LiH³⁺ at a bond length of 15, lowest δ state: bounding the mean distance from the nucleus of charge 3 from both sides by a moment bootstrap

An electron moves around two fixed nuclei on the z axis: A, of charge 3, at z = −7.5, and B, of charge 1, at z = 7.5. Its distances are a from A and b from B. E is the lowest level with angular momentum 2 about the z axis. In atomic units, without the constant Coulomb energy between A and B,
  H = −∇²/2 + V, with V = −3/a − 1/b.
Take it as known from a trial state that E ≤ −0.565654. The trial state's other means are not bounds, however. The task is to bound the mean distance from the nucleus of charge 3 in the exact state, without a basis set.

Use the prolate spheroidal coordinates λ = (a + b)/15 and μ = (a − b)/15, and let p = λ² − μ², so that λ ≥ 1, −1 ≤ μ ≤ 1 and V = 4μ/(15p) − 8λ/(15p). The lowest state is unique and has no nodes beyond those that its symmetry forces, so it is χ times a function of λ and μ, where χ = (x + iy)². As ∇²χ = 0, ∇²(χf) = χΔf, where Δf = ∇²f + 2∇χ·∇f/χ. Then
  |∇λ|² = 4(λ² − 1)/(225p), |∇μ|² = 4(1 − μ²)/(225p), ∇λ·∇μ = 0, Δλ = 8λ/(75p), Δμ = −8μ/(75p).
The quantity to bound is the mean of O = 15λ/2 + 15μ/2. In the trial state, which comes from a large variational calculation, this mean is about 3.493 (computed).

Let ψ be the lowest state, ⟨X⟩ the mean of X with weight |ψ|², and g = ∇ ln(ψ/χ). For any function f, ⟨f(H − E)⟩ = 0, which after integrating by parts reads
  ⟨f|g|²/2 + f(V − E) − Δf/4⟩ = 0.
For any vector field Y, integrating by parts gives
  ⟨Y·g + div Y/2⟩ = 0,
where div includes the weight |χ|², so that div(h∇v) = ∇h·∇v + hΔv. Here Y and ∇f must stay bounded near the charges, have no jumps, and grow at most like a power, so that no boundary term is left. The bootstrap keeps a few of these identities, forgets that they come from a wave function, and allows any probability distribution of the configuration and of g that satisfies them. The bound is the most extreme mean of any allowed distribution. An identity that this distribution already satisfies can't improve it alone. One that it violates may not either, if other distributions tie with it. To prove a bound, add the identities with multipliers, so that f and Y become sums. Completing the square in g gives
  ⟨f(V − E) − Δf/4 + div Y/2 − |Y|²/(2f)⟩ ≤ 0, provided that f ≥ 0.
As f ≥ 0, this stays true with E raised to −0.565654. Call the function in these brackets U. Then if O + U ≥ C everywhere, ⟨O⟩ ≥ C, and if O − U ≤ C everywhere, ⟨O⟩ ≤ C. “Proved” means that this was verified rigorously for all configurations by Bernstein subdivision. Proved bounds are rounded outwards. Limits are for ε → 0⁺, and a vanishing probability can still add to a mean that is large there. The distributions are rounded, so they meet even the kept identities only to within about 3% of their terms.

Each round scans a list of 26 simple identities for single additions, taking each f with its matching Y. It also looks for groups, by adding all the identities up to some degree and, if they gain, dropping the least useful in turn. It sets aside additions that gain too little, are numerically doubtful, or would bring more than 6 new identities or 14 in all. Of the rest it keeps the one with the largest estimate of ln(old gap/new gap)/(n + 1), even if another has a better bound. Here n is the number of identities added, and the gap is to the trial state's mean of O. Any other additions shown are picked afterwards, and only if their bounds are worse and don't nearly tie. The tests on the distributions also come afterwards, and play no part in the choice.

First the lower bound. Start with (1) and (2):
  (1) f = 1: ⟨|g|²⟩/2 + 4⟨μ/p⟩/15 − 8⟨λ/p⟩/15 − E = 0.
  (2) Y = ∇λ: ⟨∇λ·g⟩ + 4⟨λ/p⟩/75 = 0.
With f = 0.07 and Y = 2∇λ, ⟨O⟩ ≥ 0.4 is proved.

Round 1. Some of the candidate identities:
  (3) Y = μ∇μ: ⟨μ∇μ·g⟩ + 2⟨1/p⟩/225 − 14⟨μ²/p⟩/225 = 0.
  (4) Y = ∇μ: ⟨∇μ·g⟩ − 4⟨μ/p⟩/75 = 0.
  (5) f = μ: ⟨μ|g|²⟩/2 + 2⟨μ/p⟩/75 − 8⟨λμ/p⟩/15 + 4⟨μ²/p⟩/15 − E⟨μ⟩ = 0.
  (6) Y = μ∇λ: ⟨μ∇λ·g⟩ + 4⟨λμ/p⟩/75 = 0.
Adding identities to those kept so far would give (computed):
  (3): ⟨O⟩ ≥ 2.3
  (4): ⟨O⟩ ≥ 1.4
  (5) and (6): no gain (meaning under about 1% of what is left to gain)
Keep (3). With f = 7 and Y = 70∇λ − 80μ∇μ, ⟨O⟩ ≥ 2.28 is proved.
The allowed distribution with the smallest ⟨O⟩ is about this one (computed), which no wave function has:
  probability 1 at λ = 1.166, μ = −0.86 (2.3 from A), with g = −10∇λ − 9.83∇μ

Round 2. Some of the candidate identities, tested on this distribution with E = −0.565654:
  (6) as above.
    Here the left side is 0.0887 − 0.0863 ≈ 0.0024.
  (7) Y = μ²∇λ: ⟨μ²∇λ·g⟩ + 4⟨λμ²/p⟩/75 = 0.
    Here the left side is −0.0763 + 0.0742 ≈ −0.0021.
  (8) f = μ²: ⟨μ²|g|²⟩/2 − 2⟨1/p⟩/225 + 14⟨μ²/p⟩/225 − 8⟨λμ²/p⟩/15 + 4⟨μ³/p⟩/15 − E⟨μ²⟩ = 0.
    Here the left side is 0.648 − 0.014 + 0.074 − 0.742 − 0.274 + 0.418 ≈ 0.110.
  (4) as above.
    Here the left side is −0.0734 + 0.0740 ≈ 0.0006.
  (9) f = λ: ⟨λ|g|²⟩/2 − 2⟨λ/p⟩/75 − 8⟨λ²/p⟩/15 + 4⟨λμ/p⟩/15 − E⟨λ⟩ = 0.
    Here the left side is 1.02 − 0.05 − 1.17 − 0.43 + 0.66 ≈ 0.03.
  (10) Y = λ∇λ: ⟨λ∇λ·g⟩ + 14⟨λ²/p⟩/225 − 2⟨1/p⟩/225 = 0.
    Here the left side is −0.120 + 0.136 − 0.014 ≈ 0.002.
Adding identities to those kept so far would give (computed):
  (6): no gain
  (4): ⟨O⟩ ≥ 2.64
  (7) and (8): ⟨O⟩ ≥ 2.92
  (9) and (10): ⟨O⟩ ≥ 2.44
Keep (7) and (8). Leaving one of them out would give, for example (computed):
  (7) alone: no gain
  (8) alone: ⟨O⟩ ≥ 2.80
With f = 9.3 + 20μ² and Y = (124 + 100μ²)∇λ − 210μ∇μ, ⟨O⟩ ≥ 2.91 is proved.
The allowed distribution with the smallest ⟨O⟩ is about this one (computed), which no wave function has:
  probability 0.87 at λ = 1.188, μ = −0.77 (3.1 from A), with g = −8.66∇λ − 7.64∇μ
  probability 0.13 at λ = 1.215, μ = −1 (on the axis, 1.6 from A), with g = −7.65∇λ − 7.17∇μ

Round 3. Some of the candidate identities, tested on this distribution with E = −0.565654:
  (4) as above.
    Here the left side is −0.0588 + 0.0582 ≈ −0.0006.
  (5) as above.
    Here the left side is −0.465 − 0.029 + 0.695 + 0.241 − 0.452 ≈ −0.010.
  (6) as above.
    Here the left side is 0.0695 − 0.0695 ≈ 0.0000.
  (9) as above.
    Here the left side is 0.70 − 0.04 − 1.02 − 0.35 + 0.67 ≈ −0.04.
  (11) Y = λ∇μ: ⟨λ∇μ·g⟩ − 4⟨λμ/p⟩/75 = 0.
    Here the left side is −0.0698 + 0.0695 ≈ −0.0003.
  (10) as above.
    Here the left side is −0.101 + 0.118 − 0.012 ≈ 0.005.
Adding identities to those kept so far would give (computed):
  (4): ⟨O⟩ ≥ 3.00
  (5) and (6): ⟨O⟩ ≥ 2.95
  (5), (6), (9), (10) and (11): ⟨O⟩ ≥ 3.35
  (6): no gain
  (9) and (10): ⟨O⟩ ≥ 3.06
Keep (5), (6), (9), (10) and (11). Leaving one of them out would give, for example (computed):
  (5), (6), (9) and (11) alone: ⟨O⟩ ≥ 3.09
  (5), (6), (9) and (10) alone: ⟨O⟩ ≥ 3.10
With f = 11.6 + 43.95λ − 55μ + 1.3μ² and Y = (73 + 400λ − 400μ − 0.5μ²)∇λ + (400λ − 400μ)∇μ, ⟨O⟩ ≥ 3.343 is proved.
The allowed distribution with the smallest ⟨O⟩ is about this one (computed), which no wave function has:
  probability 0.88 at λ = 1.206, μ = −0.77 (3.3 from A), with g = −8.01∇λ − 7.34∇μ
  probability 0.12 at λ = 1.207, μ = −1 (on the axis, 1.6 from A), with g = −7.9∇λ − 7.3∇μ
  probability 0.032ε at λ = 1/ε + 1, μ = 0 (far away, in the midplane), with g = −9.1∇λ − 9.1∇μ

Round 4. Some of the candidate identities, tested on this distribution with E = −0.565654:
  (4) as above.
    Here the left side is −0.0543 + 0.0560 ≈ 0.0017.
  (12) f = λ²: ⟨λ²|g|²⟩/2 + 2⟨1/p⟩/225 − 14⟨λ²/p⟩/225 − 8⟨λ³/p⟩/15 + 4⟨λ²μ/p⟩/15 − E⟨λ²⟩ = 0.
    Here the left side tends to +∞.
  (13) Y = λμ∇λ: ⟨λμ∇λ·g⟩ + 14⟨λ²μ/p⟩/225 − 2⟨μ/p⟩/225 = 0.
    Here the left side is 0.0817 − 0.0950 + 0.0093 ≈ −0.0040.
  (14) Y = μ³∇μ: ⟨μ³∇μ·g⟩ + 2⟨μ²/p⟩/75 − 2⟨μ⁴/p⟩/25 = 0.
    Here the left side is 0.0248 + 0.0232 − 0.0497 ≈ −0.0017.
  (15) f = λ³: ⟨λ³|g|²⟩/2 + 2⟨λ/p⟩/75 − 8⟨λ³/p⟩/75 − 8⟨λ⁴/p⟩/15 + 4⟨λ³μ/p⟩/15 − E⟨λ³⟩ = 0.
    Here the left side tends to +∞.
  (16) Y = λ³∇λ: ⟨λ³∇λ·g⟩ + 2⟨λ⁴/p⟩/25 − 2⟨λ²/p⟩/75 = 0.
    Here the left side tends to −∞.
Adding identities to those kept so far would give (computed):
  (4) and (12): ⟨O⟩ ≥ 3.438
  (13): no gain
  (14): ⟨O⟩ ≥ 3.356
  (15) and (16): ⟨O⟩ ≥ 3.382
Keep (4) and (12). Leaving one of them out would give, for example (computed):
  (12) alone: ⟨O⟩ ≥ 3.381
  (4) alone: ⟨O⟩ ≥ 3.352
With f = 102.39 − 2.9λ − 91μ + 2λ² + 1.6μ² and Y = (692.05 + 100λ − 680μ + 3.3μ²)∇λ + (600 + 100λ − 689.6μ)∇μ, ⟨O⟩ ≥ 3.435 is proved.

Now the upper bound. Start with (1) and (2).
No bound is found with these alone, so the search first adds (3) and (9).
With f = 17 + 20λ and Y = 300∇λ − 330μ∇μ, ⟨O⟩ ≤ 5.15 is proved.
The allowed distribution with the largest ⟨O⟩ is about this one (computed), which no wave function has:
  probability 0.86 at λ = 1.205, μ = −0.81 (3.0 from A), with g = −7.3∇λ − 6.5∇μ
  probability 0.14 at λ = 1.7, μ = 0.7 (7.5 from B), with g = −5.88∇λ + 4.53∇μ

Round 1. Some of the candidate identities, tested on this distribution with E = −0.565654:
  (4) as above.
    Here the left side is −0.0405 + 0.0445 ≈ 0.0040.
  (6) as above.
    Here the left side is 0.0433 − 0.0525 ≈ −0.0092.
  (10) as above.
    Here the left side is −0.096 + 0.108 − 0.010 ≈ 0.002.
  (11) as above.
    Here the left side is −0.0477 + 0.0525 ≈ 0.0048.
  (5) as above.
    Here the left side is −0.273 − 0.022 + 0.525 + 0.197 − 0.339 ≈ 0.088.
Adding identities to those kept so far would give (computed):
  (4): ⟨O⟩ ≤ 4.92
  (6), (10) and (11): ⟨O⟩ ≤ 4.06
  (5) and (6): ⟨O⟩ ≤ 4.50
  (6): ⟨O⟩ ≤ 4.65
  (11): ⟨O⟩ ≤ 4.98
Keep (6), (10) and (11). Leaving one of them out would give, for example (computed):
  (6) and (10) alone: ⟨O⟩ ≤ 4.40
  (6) and (11) alone: ⟨O⟩ ≤ 4.39
With f = 9.8 + 26.1λ and Y = (67 + 140λ − 90μ)∇λ + (100λ − 193μ)∇μ, ⟨O⟩ ≤ 4.09 is proved.
The allowed distribution with the largest ⟨O⟩ is about this one (computed), which no wave function has:
  probability 0.691 at λ = 1.207, μ = −0.81 (3.0 from A), with g = −7.48∇λ − 6.71∇μ
  probability 0.2 at λ = 1.176, μ = −0.8 (2.8 from A), with g = −7.5∇λ − 6.72∇μ
  probability 0.061 at λ = 2.1, μ = −1 (on the axis, 8.3 from A), with g = −6.98∇λ − 6.24∇μ
  probability 0.048 at λ = 1.53, μ = 1 (on the axis, 4.0 from B), with g = −3.84∇λ + 0.8∇μ

Round 2. Some of the candidate identities, tested on this distribution with E = −0.565654:
  (17) Y = λμ∇μ: ⟨λμ∇μ·g⟩ + 2⟨λ/p⟩/225 − 14⟨λμ²/p⟩/225 = 0.
    Here the left side is 0.0455 + 0.0129 − 0.0609 ≈ −0.0025.
  (8) as above.
    Here the left side is 0.297 − 0.011 + 0.049 − 0.522 − 0.154 + 0.391 ≈ 0.050.
  (7) as above.
    Here the left side is −0.0540 + 0.0522 ≈ −0.0018.
  (18) Y = λ²∇μ: ⟨λ²∇μ·g⟩ − 4⟨λ²μ/p⟩/75 = 0.
    Here the left side is −0.0676 + 0.0699 ≈ 0.0023.
  (19) Y = μ²∇μ: ⟨μ²∇μ·g⟩ + 4⟨μ/p⟩/225 − 16⟨μ³/p⟩/225 = 0.
    Here the left side is −0.0306 − 0.0159 + 0.0411 ≈ −0.0054.
  (4) as above.
    Here the left side is −0.0470 + 0.0478 ≈ 0.0008.
Adding identities to those kept so far would give (computed):
  (17): ⟨O⟩ ≤ 3.94
  (7) and (8): ⟨O⟩ ≤ 3.66
  (18): ⟨O⟩ ≤ 4.06
  (19): ⟨O⟩ ≤ 3.62
  (4): ⟨O⟩ ≤ 4.04
Keep (19). With f = 18.95 + 43.9λ and Y = (125.9 + 290λ − 89μ)∇λ + (300λ − 250μ − 90μ²)∇μ, ⟨O⟩ ≤ 3.629 is proved.
The allowed distribution with the largest ⟨O⟩ is about this one (computed), which no wave function has:
  probability 0.862 at λ = 1.208, μ = −0.75 (3.4 from A), with g = −7.54∇λ − 6.94∇μ
  probability 0.13 at λ = 1.54, μ = −1 (on the axis, 4.1 from A), with g = −7.64∇λ − 7.19∇μ
  probability 0.008 at λ = 1.6, μ = 1 (on the axis, 4.5 from B), with g = −5.62∇λ − 1.6∇μ
  probability 0.3ε at λ = 1, μ = ε − 1 (at A), with g = −8.03∇λ − 7.32∇μ

Round 3. Some of the candidate identities, tested on this distribution with E = −0.565654:
  (17) as above.
    Here the left side is 0.0470 + 0.0130 − 0.0596 ≈ 0.0004.
  (4) as above.
    Here the left side is −0.0519 + 0.0512 ≈ −0.0007.
  (20) f = μ³: ⟨μ³|g|²⟩/2 − 2⟨μ/p⟩/75 + 8⟨μ³/p⟩/75 − 8⟨λμ³/p⟩/15 + 4⟨μ⁴/p⟩/15 − E⟨μ³⟩ = 0.
    Here the left side is −0.235 + 0.026 − 0.069 + 0.415 + 0.148 − 0.275 ≈ 0.010.
  (8) as above.
    Here the left side is 0.296 − 0.011 + 0.049 − 0.511 − 0.172 + 0.352 ≈ 0.003.
  (7) as above.
    Here the left side is −0.0517 + 0.0511 ≈ −0.0006.
  (21) Y = μ³∇λ: ⟨μ³∇λ·g⟩ + 4⟨λμ³/p⟩/75 = 0.
    Here the left side is 0.0418 − 0.0415 ≈ 0.0003.
Adding identities to those kept so far would give (computed):
  (17): ⟨O⟩ ≤ 3.616
  (4): no gain
  (7) and (8): ⟨O⟩ ≤ 3.554
  (20) and (21): ⟨O⟩ ≤ 3.533
Keep (20) and (21). Leaving one of them out would give, for example (computed):
  (20) alone: ⟨O⟩ ≤ 3.604
  (21) alone: ⟨O⟩ ≤ 3.614
With f = 12.537 + 61.9λ + 11.6μ³ and Y = (95.7 + 430λ − 80μ + 100μ³)∇λ + (400λ − 306μ − 220μ²)∇μ, ⟨O⟩ ≤ 3.536 is proved.
The allowed distribution with the largest ⟨O⟩ is about this one (computed), which no wave function has:
  probability 0.554 at λ = 1.298, μ = −0.88 (3.1 from A), with g = −7.72∇λ − 7.27∇μ
  probability 0.35 at λ = 1.253, μ = −0.63 (4.7 from A), with g = −7.57∇λ − 6.96∇μ
  probability 0.062 at λ = 1, μ = −0.88 (between A and B, 0.90 from A), with g = −7.94∇λ − 7.5∇μ
  probability 0.034 at λ = 1, μ = −0.64 (between A and B, 2.7 from A), with g = −7.71∇λ − 7.08∇μ

Round 4. Some of the candidate identities, tested on this distribution with E = −0.565654:
  (18) as above.
    Here the left side is −0.0774 + 0.0787 ≈ 0.0013.
  (15) as above.
    Here the left side is 0.99 + 0.04 − 0.24 − 1.49 − 0.49 + 1.13 ≈ −0.06.
  (16) as above.
    Here the left side is −0.170 + 0.224 − 0.049 ≈ 0.005.
  (4) as above.
    Here the left side is −0.0526 + 0.0534 ≈ 0.0008.
  (5) as above.
    Here the left side is −0.391 − 0.027 + 0.645 + 0.220 − 0.444 ≈ 0.003.
Adding identities to those kept so far would give (computed):
  (18): no gain
  (15) and (16): no gain
  (4): ⟨O⟩ ≤ 3.522
  (5): ⟨O⟩ ≤ 3.529
Keep (4). With f = 52.668 + 62.23λ + 15.4μ³ and Y = (393.31 + 440λ − 79.3μ + 130μ³)∇λ + (270 + 400λ − 385μ − 290μ²)∇μ, ⟨O⟩ ≤ 3.524 is proved.

Together, 3.435 ≤ ⟨O⟩ ≤ 3.524.